A donor with mass ratio 2 in a magnetic field of 4, odd in z: a lower bound from the local energy, built term by term

An electron moves at distance r from a charge 1 fixed at the origin, and at distance ρ from the z axis. Its mass is 2 along z and 1 across, so throughout, the z terms of ∇² and of products of gradients are divided by 2. A magnetic field of strength 4 is parallel to z. In the symmetric gauge, and with spin left out, it adds 4²/8 times the squared distance from the axis. E is the lowest level with angular momentum 0 about the z axis that is odd in z. In the crystal's effective atomic units
  H = −∇²/2 + V, with V = 2ρ² − 1/r.
A large variational calculation gives E ≈ 1.48590 (computed), and the continuum for this symmetry starts at 2. The task is to prove a lower bound without a basis set.

The configurations are 0 ≤ ρ ≤ r. The lowest state is unique and has no nodes beyond those that its symmetry forces, so it is χ times a function of r and ρ, where χ = z. As ∇²χ = 0, ∇²(χf) = χΔf, where Δf = ∇²f + 2∇χ·∇f/χ. Then
  |∇r|² = 1/2 + ρ²/(2r²), |∇ρ|² = 1, ∇r·∇ρ = ρ/r, Δr = 3/r − ρ²/(2r³), Δρ = 1/ρ.

The local energy of φ = χ exp(−S) is
  W = Hφ/φ = V + ΔS/2 − |∇S|²/2.
For any state ψ of this form, integration by parts gives ⟨ψ|H − W|ψ⟩ = ∫|∇ψ − ψ∇φ/φ|²/2 ≥ 0, so E ≥ inf W (Barta's inequality). Here S must be finite inside the region. It may have cusps, but no kink across a surface, which would add a delta function to W. W is concave in the coefficients of S, so optimizing them is a convex problem with one constraint for each configuration, and only a few constraints are active. Adding a multiple of f to S changes W at the rate Δf/2 − ∇S·∇f. It can raise the best bound by at most its coefficient times the sum of these rates, weighted by the active constraints' Lagrange multipliers. Limits are for ε → 0⁺. Where W diverges, the constraint is that its leading coefficient is not negative, and the rates are those of that coefficient. The rates use the printed coefficients. Multipliers and optimized values are only computed. The multipliers add up to 1, apart from those where W diverges, and negligible ones are left out. “Proved” means that W ≥ the bound, with its denominators cleared, was verified rigorously for all configurations by Bernstein subdivision. Proved bounds are rounded down, and the gaps and their percentages come from the bounds and E as printed.

Start with S = αr, for which
  W = (3α − 2)/(2r) − αρ²/(4r³) − α²/4 − α²ρ²/(4r²) + 2ρ².
With α = 0.9, E ≥ −0.21 is proved, which leaves a gap of 1.7 to the computed E.
At the optimum, the active constraints are:
  (1) r = 1/ε, ρ = 0 (far away, along the axis): W → −α²/4, multiplier 0.94
  (2) r = 0.17, ρ = 0.17 (perpendicular to the axis): multiplier 0.06
Constraint (2) lies on r = ρ, where
  W = (5α − 4)/(4ρ) − α²/2 + 2ρ².

Each new term comes from a scan of simple ones, with constants sized from the variational wave function. Every candidate in turn is added, with all the coefficients roughly optimized, and one is picked by how much of the gap it closes, with a penalty for a long Δf. The other candidates shown are sampled afterwards, favouring those that gain, but leaving out any that beat it or nearly tie. Pairs of the candidates shown are tried too, though some may be skipped. A pair is kept only if it looks clearly better than those tried that include the term picked and have no tiny coefficient. The search also tries dropping a term that it added earlier, or changing any constant in it. These tries are reported only when they are adopted.

Round 1. About 55 candidates are tried for a term βf, including these:
  f = ln(1 + r² − ρ²), Δf = (3 + r² − ρ²)/(1 + r² − ρ²)².
  f = ρ²/(2 + ρ), Δf = 4/(2 + ρ) − 5ρ/(2 + ρ)² + 2ρ²/(2 + ρ)³.
  f = r²ρ²/(1 + r²), Δf = (4r² + 15ρ² + 8r⁴ + 11r²ρ² − 4ρ⁴ + 4r⁶)/(1 + r²)³.
  f = ln(2 + r² − ρ²), Δf = (6 + r² − ρ²)/(2 + r² − ρ²)².
  f = ρ²/(2 + r)², Δf = 4/(2 + r)² − 14ρ²/(r(2 + r)³) + ρ⁴/(r³(2 + r)³) + 3ρ⁴/(r²(2 + r)⁴) + 3ρ²/(2 + r)⁴.
  f = ρ, Δf = 1/ρ. It makes εW → β/2 at r = 2 + ε, ρ = ε, so β ≥ 0.
With all the coefficients optimized again:
  f | rates at (1), (2) | weighted sum | best β | bound
  ln(1 + r² − ρ²) | 0, 1.5 | 0.09 | no gain (meaning under about 1% of what is left to gain)
  ρ²/(2 + ρ) | 1, 0.70 | 0.98 | 1.3 | 0.76
  r²ρ²/(1 + r²) | 2, 0.24 | 1.9 | 0.78 | 1.21
  ln(2 + r² − ρ²) | 0, 0.75 | 0.045 | no gain
  ρ²/(2 + r)² | 0, 0.26 | 0.016 | no gain
  ρ | +∞, 2.0 | +∞ | 0.51 | 0.49
Keep r²ρ²/(1 + r²), so that S = αr + βr²ρ²/(1 + r²).
With β = 0.78 and α = 1.18, E ≥ 1.2 is proved, which leaves a gap of 0.29.
At the optimum, the active constraints are:
  (1) r = 1, ρ = 0 (along the axis): W = −α²/4 + 3α/2 + β − 1, multiplier 0.6
  (2) r = 1/ε, ρ = 0 (far away, along the axis): W → 2β − α²/4, multiplier 0.28
  (3) r = 1.7, ρ = 1.7 (perpendicular to the axis): multiplier 0.12
Constraint (1) lies on ρ = 0, where
  W = (3α − 2)/(2r) − α²/4 + 2βr²/(1 + r²).

Round 2. About 55 candidates are tried for a term γf, including these:
  f = ρ²/(1 + r²), Δf = 4/(1 + r²) − 15ρ²/(1 + r²)² + 4r²ρ²/(1 + r²)³ + 4ρ⁴/(1 + r²)³.
  f = ρ⁴/r², Δf = 16ρ²/r² − 19ρ⁴/r⁴ + 4ρ⁶/r⁶.
  f = ln(0.5 + ρ²), Δf = 8/(1 + 2ρ²)².
  f = ρ²/(0.5 + r), Δf = 4/(0.5 + r) − 7ρ²/(r(0.5 + r)²) + ρ⁴/(2r³(0.5 + r)²) + ρ⁴/(r²(0.5 + r)³) + ρ²/(0.5 + r)³.
  f = ln(5 + r² − ρ²), Δf = 3/(5 + r² − ρ²) − 2r²/(5 + r² − ρ²)² + 2ρ²/(5 + r² − ρ²)².
With all the coefficients optimized again:
  f | rates at (1), (2), (3) | weighted sum | best γ | bound
  ρ²/(1 + r²) | 1, 0, −1.2 | 0.46 | 0.18 | 1.277
  ρ⁴/r² | 0, 0, −12 | −1.4 | −0.13 | 1.399
  ln(0.5 + ρ²) | 4, 4, −3.6 | 3.1 | 0.083 | 1.383
  ρ²/(0.5 + r) | 1.3, 0, −3.4 | 0.37 | 0.11 | 1.241
  ln(5 + r² − ρ²) | 0.026, 0, 0.3 | 0.052 | 0.36 | 1.217
Keep ρ⁴/r², so that S = αr + βr²ρ²/(1 + r²) + γρ⁴/r².
With γ = −0.133, β = 0.9 and α = 1.27, E ≥ 1.396 is proved, which leaves a gap of 0.090.
At the optimum, the active constraints are:
  (1) r = 1.02, ρ = 0.26 (at 15° to the axis): multiplier 0.53
  (2) r = 1.9, ρ = 0.89 (at 28° to the axis): multiplier 0.39
  (3) r = 1/ε, ρ = 0 (far away, along the axis): W → 2β − α²/4, multiplier 0.06
  (4) r = 1.8, ρ = 1.8 (perpendicular to the axis): multiplier 0.02

Round 3. Try other constants in the term r²ρ²/(1 + r²), written as r²ρ²/(k + r²):
  k = 0.2: 1.317
  k = 0.5: 1.412
  k = 3: 1.135
  k = 5: 0.917
Keep k = 0.5, so that S = αr + βr²ρ²/(0.5 + r²) + γρ⁴/r².
With γ = −0.11, β = 0.85 and α = 1.07, E ≥ 1.411 is proved, which leaves a gap of 0.075.
At the optimum, the active constraints are:
  (1) r = 1.32, ρ = 0.74 (at 34° to the axis): multiplier 0.62
  (2) r = 0.72, ρ = 0.21 (at 17° to the axis): multiplier 0.22
  (3) r = 1/ε, ρ = 0 (far away, along the axis): W → 2β − α²/4, multiplier 0.09
  (4) r = 1.3, ρ = 1.3 (perpendicular to the axis): multiplier 0.07

Round 4. About 55 candidates are tried for a term δf, including these:
  f = rρ²/(3 + r²), Δf = 4r/(3 + r²) + 7ρ²/(r(3 + r²)) − ρ⁴/(2r³(3 + r²)) − 17rρ²/(3 + r²)² − 2ρ⁴/(r(3 + r²)²) + 4r³ρ²/(3 + r²)³ + 4rρ⁴/(3 + r²)³.
  f = ρ⁴/(10 + r²), Δf = 16ρ²/(10 + r²) − 23ρ⁴/(10 + r²)² + 4r²ρ⁴/(10 + r²)³ + 4ρ⁶/(10 + r²)³.
  f = ρ²/(5 + r)², Δf = 4/(5 + r)² − 14ρ²/(r(5 + r)³) + ρ⁴/(r³(5 + r)³) + 3ρ⁴/(r²(5 + r)⁴) + 3ρ²/(5 + r)⁴.
  f = ln(5 + r² − ρ²).
  f = ρ³/(0.5 + r), Δf = 9ρ/(0.5 + r) − 9ρ³/(r(0.5 + r)²) + ρ⁵/(2r³(0.5 + r)²) + ρ⁵/(r²(0.5 + r)³) + ρ³/(0.5 + r)³.
  f = ρ⁴/(0.5 + r)³, Δf = 16ρ²/(0.5 + r)³ − 33ρ⁴/(r(0.5 + r)⁴) + 3ρ⁶/(2r³(0.5 + r)⁴) + 6ρ⁶/(r²(0.5 + r)⁵) + 6ρ⁴/(0.5 + r)⁵.
  f = ρ⁴/r³, Δf = 16ρ²/r³ − 27ρ⁴/r⁵ + 15ρ⁶/(2r⁷).
With all the coefficients optimized again:
  f | rates at (1), (2), (3), (4) | weighted sum | best δ | bound
  rρ²/(3 + r²) | −0.078, 0.40, 0, −1.7 | −0.079 | −0.50 | 1.423
  ρ⁴/(10 + r²) | 0.141, 0.0316, 0, −1.08 | 0.019 | no gain
  ρ²/(5 + r)² | −0.013, 0.053, 0, −0.13 | −0.0055 | −2.2 | 1.418
  ln(5 + r² − ρ²) | 0.033, 0.13, 0, 0.3 | 0.070 | 0.39 | 1.426
  ρ³/(0.5 + r) | 0.21, 0.69, 0, −4.7 | −0.047 | no gain
  ρ⁴/(0.5 + r)³ | 0.14, 0.17, 0, −2.1 | −0.023 | −0.38 | 1.415
  ρ⁴/r³ | 0.267, 0.778, 0, −4.22 | 0.041 | no gain
Keep ln(5 + r² − ρ²), so that S = αr + βr²ρ²/(0.5 + r²) + γρ⁴/r² + δ ln(5 + r² − ρ²).
With δ = 0.4, γ = −0.09, β = 0.85 and α = 1.05, E ≥ 1.423 is proved, which leaves a gap of 0.063.
At the optimum, the active constraints are:
  (1) r = 1.56, ρ = 0.74 (at 28° to the axis): multiplier 0.67
  (2) r = 0.74, ρ = 0 (along the axis): multiplier 0.23
  (3) r = 1/ε, ρ = 0 (far away, along the axis): W → 2β − α²/4, multiplier 0.06
  (4) r = 1.4, ρ = 1.4 (perpendicular to the axis): multiplier 0.04

Round 5. About 55 candidates are tried for a term ηf, including these:
  f = ρ²/(2 + ρ).
  f = r/(0.2 + ρ²), Δf = 3/(r(0.2 + ρ²)) − ρ²/(2r³(0.2 + ρ²)) − 4r/(0.2 + ρ²)² − 4ρ²/(r(0.2 + ρ²)²) + 8rρ²/(0.2 + ρ²)³. It makes ε²W → −5000η²/194481 at r = 1/ε + 2, ρ = 2, so η = 0.
  f = ρ²/(0.5 + r)², Δf = 4/(0.5 + r)² − 14ρ²/(r(0.5 + r)³) + ρ⁴/(r³(0.5 + r)³) + 3ρ⁴/(r²(0.5 + r)⁴) + 3ρ²/(0.5 + r)⁴.
  f = ρ⁴/(r³(0.5 + r)), Δf = 16ρ²/(r³(0.5 + r)) − 27ρ⁴/(r⁵(0.5 + r)) + 15ρ⁶/(2r⁷(0.5 + r)) − 8ρ⁴/(r⁴(0.5 + r)²) + 7ρ⁶/(2r⁶(0.5 + r)²) + ρ⁴/(r³(0.5 + r)³) + ρ⁶/(r⁵(0.5 + r)³).
  f = ρ⁴/r³.
  f = rρ²/(0.5 + r), Δf = 4r/(0.5 + r) + 7ρ²/(r(0.5 + r)) − ρ⁴/(2r³(0.5 + r)) − ρ⁴/(2r²(0.5 + r)²) − 8ρ²/(0.5 + r)² + rρ²/(0.5 + r)³ + ρ⁴/(r(0.5 + r)³).
One more from the sample is left out, because its weighted sum of rates is unreliable.
With all the coefficients optimized again:
  f | rates at (1), (2), (3), (4) | weighted sum | best η | bound
  ρ²/(2 + ρ) | −0.20, 1, 1, −1.7 | 0.088 | 0.14 | 1.428
  ρ²/(0.5 + r)² | −0.13, 1.3, 0, −0.95 | 0.17 | 0.057 | 1.435
  ρ⁴/(r³(0.5 + r)) | 0.12, 0, 0, −1.5 | 0.020 | no gain
  ρ⁴/r³ | 0.279, 0, 0, −4.33 | 0.014 | no gain
  rρ²/(0.5 + r) | −0.16, 1.2, 2, −5.2 | 0.081 | 1.1 | 1.465
Keep rρ²/(0.5 + r), so that S = αr + βr²ρ²/(0.5 + r²) + γρ⁴/r² + δ ln(5 + r² − ρ²) + ηrρ²/(0.5 + r).
With η = 1.08, δ = 0.7, γ = −0.05, β = −0.08 and α = 0.8807, E ≥ 1.464 is proved, which leaves a gap of 0.022.
At the optimum, the active constraints are:
  (1) r = 1.49, ρ = 0.59 (at 23° to the axis): multiplier 0.87
  (2) r = 1.17, ρ = 1.17 (perpendicular to the axis): multiplier 0.1
  (3) r = 0.2, ρ = 0.2 (perpendicular to the axis): multiplier 0.03
  (4) r = 1/ε² + 1/ε, ρ = 1/ε (far away, along the axis): ε²W → −2β² − 4βη − 2η² + 2, multiplier 0.034

Round 6. Try other constants in the term ln(5 + r² − ρ²), written as ln(k + r² − ρ²):
  k = 1: 1.4378
  k = 2: 1.4525
  k = 10: 1.4686
  k = 30: 1.4552
Keep k = 10, so that S = αr + βr²ρ²/(0.5 + r²) + γρ⁴/r² + δ ln(10 + r² − ρ²) + ηrρ²/(0.5 + r).
With η = 1, δ = 1.22, γ = −0.061, β = −0.006 and α = 0.895, E ≥ 1.4679 is proved, which leaves a gap of 0.018.
At the optimum, the active constraints are:
  (1) r = 1.08, ρ = 0.64 (at 36° to the axis): multiplier 0.43
  (2) r = 2.22, ρ = 0.65 (at 17° to the axis): multiplier 0.43
  (3) r = 1.2, ρ = 1.2 (perpendicular to the axis): multiplier 0.09
  (4) r = 0.22, ρ = 0.22 (perpendicular to the axis): multiplier 0.05

Round 7. About 55 candidates are tried for a term ζf, including these:
  f = ln(0.5 + ρ²).
  f = ρ²/(r(0.5 + r)), Δf = 4/(r(0.5 + r)) − 6ρ²/(r³(0.5 + r)) + 3ρ⁴/(2r⁵(0.5 + r)) − 6ρ²/(r²(0.5 + r)²) + 3ρ⁴/(2r⁴(0.5 + r)²) + ρ²/(r(0.5 + r)³) + ρ⁴/(r³(0.5 + r)³).
  f = r/(0.5 + ρ²), Δf = 3/(r(0.5 + ρ²)) − ρ²/(2r³(0.5 + ρ²)) − 4r/(0.5 + ρ²)² − 4ρ²/(r(0.5 + ρ²)²) + 8rρ²/(0.5 + ρ²)³. It makes ε²W → −128ζ²/6561 at r = 1/ε + 2, ρ = 2, so ζ = 0.
  f = ρ²/(r(5 + r)), Δf = 4/(r(5 + r)) − 6ρ²/(r³(5 + r)) + 3ρ⁴/(2r⁵(5 + r)) − 6ρ²/(r²(5 + r)²) + 3ρ⁴/(2r⁴(5 + r)²) + ρ²/(r(5 + r)³) + ρ⁴/(r³(5 + r)³).
With all the coefficients optimized again:
  f | rates at (1), (2), (3), (4) | weighted sum | best ζ | bound
  ln(0.5 + ρ²) | −0.77, −0.67, −3.0, 2.5 | −0.76 | −0.0037 | 1.4705
  ρ²/(r(0.5 + r)) | −0.30, 0.034, −1.1, −6.3 | −0.53 | −0.0095 | 1.4719
  ρ²/(r(5 + r)) | −0.056, 0.013, −0.44, −0.49 | −0.083 | −0.060 | 1.4715
Keep ρ²/(r(0.5 + r)), so that S = αr + βr²ρ²/(0.5 + r²) + γρ⁴/r² + δ ln(10 + r² − ρ²) + ηrρ²/(0.5 + r) + ζρ²/(r(0.5 + r)).
With ζ = −0.009, η = 1, δ = 1.24, γ = −0.06, β = 0 and α = 0.882, E ≥ 1.4715 is proved, which leaves a gap of 0.014.

In all, S = 0.882r − 0.06ρ⁴/r² + 1.24 ln(10 + r² − ρ²) + rρ²/(0.5 + r) − 0.009ρ²/(r(0.5 + r))
gives E ≥ 1.4715. The gap is 0.85% of the first one, and 2.8% of the binding energy. Optimized, all the terms give 1.4719, and leaving out one that was added earlier would give:
  without r²ρ²/(0.5 + r²): 1.4719
  without ρ⁴/r²: 1.384
  without ln(10 + r² − ρ²): 1.419
  without rρ²/(0.5 + r): 1.432